When does a Dirac level dive? Critical couplings of the softened and screened field 1/((r + 0.02)(1 + r))

In the continuum in three dimensions (ħ = c = 1, unit mass), the radial Dirac equations are G′ + κG/r = (1 + E − V)F and F′ − κF/r = (1 − E + V)G. Here V = −ζf, with f = 1/((r + 0.02)(1 + r)). For κ = −1, 1 and −2, bound the ζ at which the lowest level reaches the lower continuum, E = −1. Errors are relative to that ζ.

Bounds are rounded outwards (lower ones down, upper ones up). Errors come from the printed numbers.

At E = −1, eliminating F leaves the form ∫[(G′ + κG/r)²/(ζf) + (2 − ζf)G²] dr, which is positive until the level dives. Completing the square with any y(r) gives ζ ≥ inf L, where L = (2 + y′ − 2κy/r)/((1 + y²)f). Setting the form to zero for a trial G, with averages in G², gives ζ ≤ (1 + √(1 + PK))/P, with P = ⟨f⟩ and K = ⟨(G′/G + κ/r)²/f⟩. From a simple start, and with coefficients from convex optimization, each step adds the term that does best and can be rounded and proved in interval arithmetic, with near ties going to the shorter formula. A few of the others, picked by rank, are compared with it, using unrounded and uncertified optima. The tables give L at a few radii, the lower bound's error, and the time to round and prove it. Errors are measured from the middle of a validated node count's interval.

Take κ = −1.
1. With y = 0.9, L = (2 + 1.8/r)/(1.81f) ≥ 1.45, tightest at r ≈ 0.092.
2. Adding ln(1 + 20r) removes 91% of the error. That gain would be 104% as large with √r (which couldn't be rounded and proved) and 48% with r e^(−5r). With y = 0.16 + 0.676 ln(1 + 20r), y′ + 2y/r = 0.32/r + 1.352(ln(1 + 20r)/r + 10/(1 + 20r)) and L ≥ 1.772, tightest at r ≈ 0.029 and 0.18.
3. Adding r/(0.04 + r²) removes 55% of the error. That gain would be 94% as large with e^(−10r) and 16% with r e^(−10r). With y = 0.155 + 0.8 ln(1 + 20r) − 0.06r/(0.04 + r²), y′ + 2y/r = 0.31/r + 1.6 ln(1 + 20r)/r + 16/(1 + 20r) − 1.5(3 + 25r²)/(1 + 25r²)² and L ≥ 1.789, tightest at r ≈ 0.040, 0.094 and 0.28.
4. Adding r/(0.000025 + r²) removes 44% of the error. That gain would be 90% as large with 1/(0.01 + r) and 53% with r/√(0.25 + r²). With y = 0.165 + 0.8 ln(1 + 20r) − 0.0645r/(0.04 + r²) − 0.00086r/(0.000025 + r²), y′ + 2y/r = 0.33/r + 1.6 ln(1 + 20r)/r + 16/(1 + 20r) − 1.6125(3 + 25r²)/(1 + 25r²)² − 34.4(3 + 40000r²)/(1 + 40000r²)² and L ≥ 1.7951, tightest at r ≈ 0.027, 0.096 and 0.29.
A node count gives 1.80276 < ζ < 1.80277.
step | L(0.01) | L(0.041) | L(0.1) | L(0.24) | L(0.7) | error | time
1 | 3.05 | 1.61 | 1.46 | 1.69 | 3.09 | 20% | 9 ms
2 | 1.961 | 1.780 | 1.786 | 1.781 | 2.118 | 1.7% | 40 ms
3 | 1.989 | 1.790 | 1.790 | 1.790 | 1.943 | 0.76% | 80 ms
4 | 1.8178 | 1.7970 | 1.7952 | 1.7964 | 1.943 | 0.43% | 0.2 s
G = r e^(−12r) has P ≈ 8.12301 and K = ⟨12²/f⟩ = 24.24, so ζ ≤ 1.855 (2.9%). G = r² e^(−14r^(1/3)) has P ≈ 6.78097 and K = ⟨(1/r − 14/(3r^(2/3)))²/f⟩ = 8960008/482625 ≈ 18.5652, so ζ ≤ 1.8087 (0.33%).

Take κ = 1.
1. With y = −0.9, L = (2 + 1.8/r)/(1.81f) ≥ 1.45, tightest at r ≈ 0.092.
2. Adding 1/√r removes 88% of the error. That gain would be 93% as large with 1/(0.05 + r). With y = 0.4 − 0.386/√r, y′ − 2y/r = −0.8/r + 0.965/r^(3/2) and L ≥ 1.909, tightest at r ≈ 0.029 and 0.18.
3. Adding 1/(0.02 + r) removes 58% of the error. That gain would be 97% as large with e^(−20r). With y = 1 − 0.82/√r + 0.096/(0.02 + r), y′ − 2y/r = −2/r + 2.05/r^(3/2) − 9.6(1 + 75r)/(r(1 + 50r)²) and L ≥ 1.944, tightest at r ≈ 0.056.
A node count gives 1.96951 < ζ < 1.96952.
step | L(0.01) | L(0.035) | L(0.084) | L(0.19) | L(0.6) | error | time
1 | 3.05 | 1.68 | 1.46 | 1.58 | 2.74 | 26% | 10 ms
2 | 2.072 | 1.912 | 1.938 | 1.909 | 2.695 | 3.1% | 60 ms
3 | 1.970 | 1.955 | 1.952 | 1.957 | 2.272 | 1.3% | 0.1 s
G = r² e^(−15r) has P ≈ 5.56493 and K = ⟨(3/r − 15)²/f⟩ = 21.3, so ζ ≤ 2.15 (9.2%). G = r^(5/2) e^(−15r^(1/3)) has P ≈ 4.73685 and K = ⟨(3.5/r − 5/r^(2/3))²/f⟩ = 44985/3094 ≈ 14.5394, so ζ ≤ 1.9758 (0.32%).

Take κ = −2.
1. With y = 0.9, L = (2 + 3.6/r)/(1.81f) ≥ 2.76, tightest at r ≈ 0.11.
2. Adding √r removes 97% of the error. That gain would be 96% as large with ln(1 + 20r). With y = 0.009 + 2.8√r, y′ + 4y/r = 0.036/r + 12.6/√r and L ≥ 3.0902, tightest at r ≈ 0.064.
3. Adding r e^(−50r) removes 46% of the error. That gain would be 88% as large with r/(0.0004 + r²). With y = 0.023 + 2.753√r − 3r e^(−50r), y′ + 4y/r = 0.092/r + 12.3885/√r + (150r − 15)e^(−50r) and L ≥ 3.0947, tightest at r ≈ 0.046 and 0.18.
A node count gives 3.09998 < ζ < 3.09999.
step | L(0.02) | L(0.057) | L(0.11) | L(0.22) | L(0.5) | error | time
1 | 4.10 | 2.93 | 2.77 | 2.97 | 3.96 | 11% | 9 ms
2 | 3.256 | 3.0909 | 3.0959 | 3.0922 | 3.1307 | 0.32% | 50 ms
3 | 3.1791 | 3.0958 | 3.0956 | 3.0953 | 3.1497 | 0.17% | 0.1 s
G = r² e^(−19r) has P ≈ 6.94305 and K = ⟨19²/f⟩ = 63.17, so ζ ≤ 3.164 (2.1%). G = r^(7/2) e^(−23r^(1/3)) has P ≈ 6.56174 and K = ⟨(1.5/r − 23/(3r^(2/3)))²/f⟩ ≈ 56.9099, so ζ ≤ 3.1014 (0.046%).

The local and trial bounds alone prove that κ = −1 dives before κ = 1, and prove that κ = 1 dives before κ = −2.